2 + 8 unequal charges on the sphere S² with the long-range repulsion −r

10 classical particles lie on the unit sphere in ℝ³: 2 of kind A with charge q = 1 and 8 of kind B with charge q = 3. A pair at chord distance r has the energy qq′ times −r. Enclose the lowest total energy E₀.

Bounds are rounded outwards (lower ones down, upper ones up). Unless stated otherwise, gaps come from the printed bounds.

With t = x·y = 1 − r²/2, two unit charges have f(t) = −(2 − 2t)^(1/2). The zonal polynomials of S² are P₁ = t, P₂ = (3t² − 1)/2, P₃ = (5t³ − 3t)/2, P₄ = (35t⁴ − 30t² + 3)/8, … By the addition theorem, Σ_ij z_i z_j P_k(t_ij) ≥ 0 for any weights z.

First take z = q. Then any h = Σ c_k P_k ≤ f with c₁, c₂, … ≥ 0 gives E₀ ≥ [676c₀ − 74h(1)]/2, as Σq = 26 and Σq² = 74. That is the Delsarte–Yudin problem for M = 338/37 ≈ 9.135 equal particles. If their low multipoles vanished, a particle's partners would have Σ t^j = M⟨t^j⟩ − 1, with the uniform average ⟨t^j⟩, that is −1, 2.045, −1, 0.827, −1, … The best h of degree m touches f at the nodes t of their Gauss or Radau rule, with weights w, and proves 37 Σ w f. The table uses the unrounded t and w.
m | t (w) | f(t) | lower bound
1 | −0.123 (8.14) | −1.499 | −451.1
2 | −1 (1.91), 0.146 (6.22) | −2.000, −1.307 | −442.32
3 | −0.686 (3.47), 0.297 (4.66) | −1.836, −1.186 | −440.571
4 | −1 (0.12), −0.666 (3.4), 0.300 (4.61) | −2.000, −1.825, −1.183 | −440.552

A single h touches f at the same t for all pairs, whatever their charges. Instead give pairs of the kinds a and b their own h_ab = c_ab + Σ G_k[a, b] P_k ≤ f. If the matrices G_k are positive semidefinite, each multipole term T_k = ½ Σ_ij q_i q_j G_k[a_i, a_j] P_k(t_ij) is nonnegative, and E is a constant plus Σ_pairs qq′(f − h_ab) + Σ T_k. A certificate of degree 4, checked in interval arithmetic, is
h_AA = −1.34779 + 0.7931 P₁ + 0.1808 P₂ + 0.0761 P₃ + 0.0361 P₄
h_AB = −1.34377 + 0.7733 P₁ + 0.1534 P₂ + 0.0472 P₃ + 0.0108 P₄
h_BB = −1.35103 + 0.754 P₁ + 0.1302 P₂ + 0.0293 P₃ + 0.0033 P₄
The G_k pass an exact positivity test, with determinants 4.5×10⁻⁶, 8.6×10⁻⁶, 1.9×10⁻⁶, 2.5×10⁻⁶. The constant is qq′c_ab for each pair, less ½q² Σ_k G_k[a, a] for each particle:
E₀ ≥ 1 × (−1.34779) + 48 × (−1.34377) + 252 × (−1.35103) − 1 × 1.0861 − 36 × 0.9168 = −440.39921.

Semidefinite programs give the best certificates. The middle columns are the dual optimum's nearest shell with at least 0.05 partners, as t (partners), and are uncertified.
degree | A around A | A around B | B around B | lower bound | seconds
1 | 0.04 (1) | −0.045 (2) | −0.138 (7) | −451.1 | 0.06
2 | 0.393 (1) | 0.266 (1.49) | 0.12 (5.39) | −442.25 | 0.07
4 | −1 (0.97) | 0.528 (0.97) | 0.245 (4.2) | −440.3933 | 0.1
5 | −1 (0.96) | 0.528 (0.97) | 0.245 (4.2) | −440.3933 | 0.2
9 | −1 (1) | 0.523 (0.98) | 0.256 (4.05) | −440.37563 | 0.3
16 | −1 (1) | 0.523 (0.98) | 0.256 (4.05) | −440.37560 | 0.5

The best of 800 numerical descents (point group D4d) has its nearest pairs in these ranges (up to four in a row).
pairs | t (partners) | energy of all such pairs
A around A | −1 (1) | −2.000000
A around B | 0.52 (1), −0.52 (1) | −65.406034
B around B | 0.27 to 0.25 (4), −0.47 (1), −0.79 (2) | −372.965645
So −440.37560 ≤ E₀ ≤ −440.37167. Relative to the correlation energy (the 39.04 saved over random positions), the gap is 0.46% with a single h of degree 4, and with matrices 27% at degree 1, 4.8% at 2, 0.055% at 4, 0.055% at 5, 0.010% at 9 and 0.010% at 16.

From unrounded values, the last gap comes from T₇ (85%), f − h on BB pairs (7%), T₂ (5%) and other terms, each no larger (3% in all). In the degree-16 certificate, the top eigenvectors of G₁, G₂, …, times the charges, weight a B 2.92, 2.53, 1.82, 0.82 times as much as an A, against the charge ratio 3.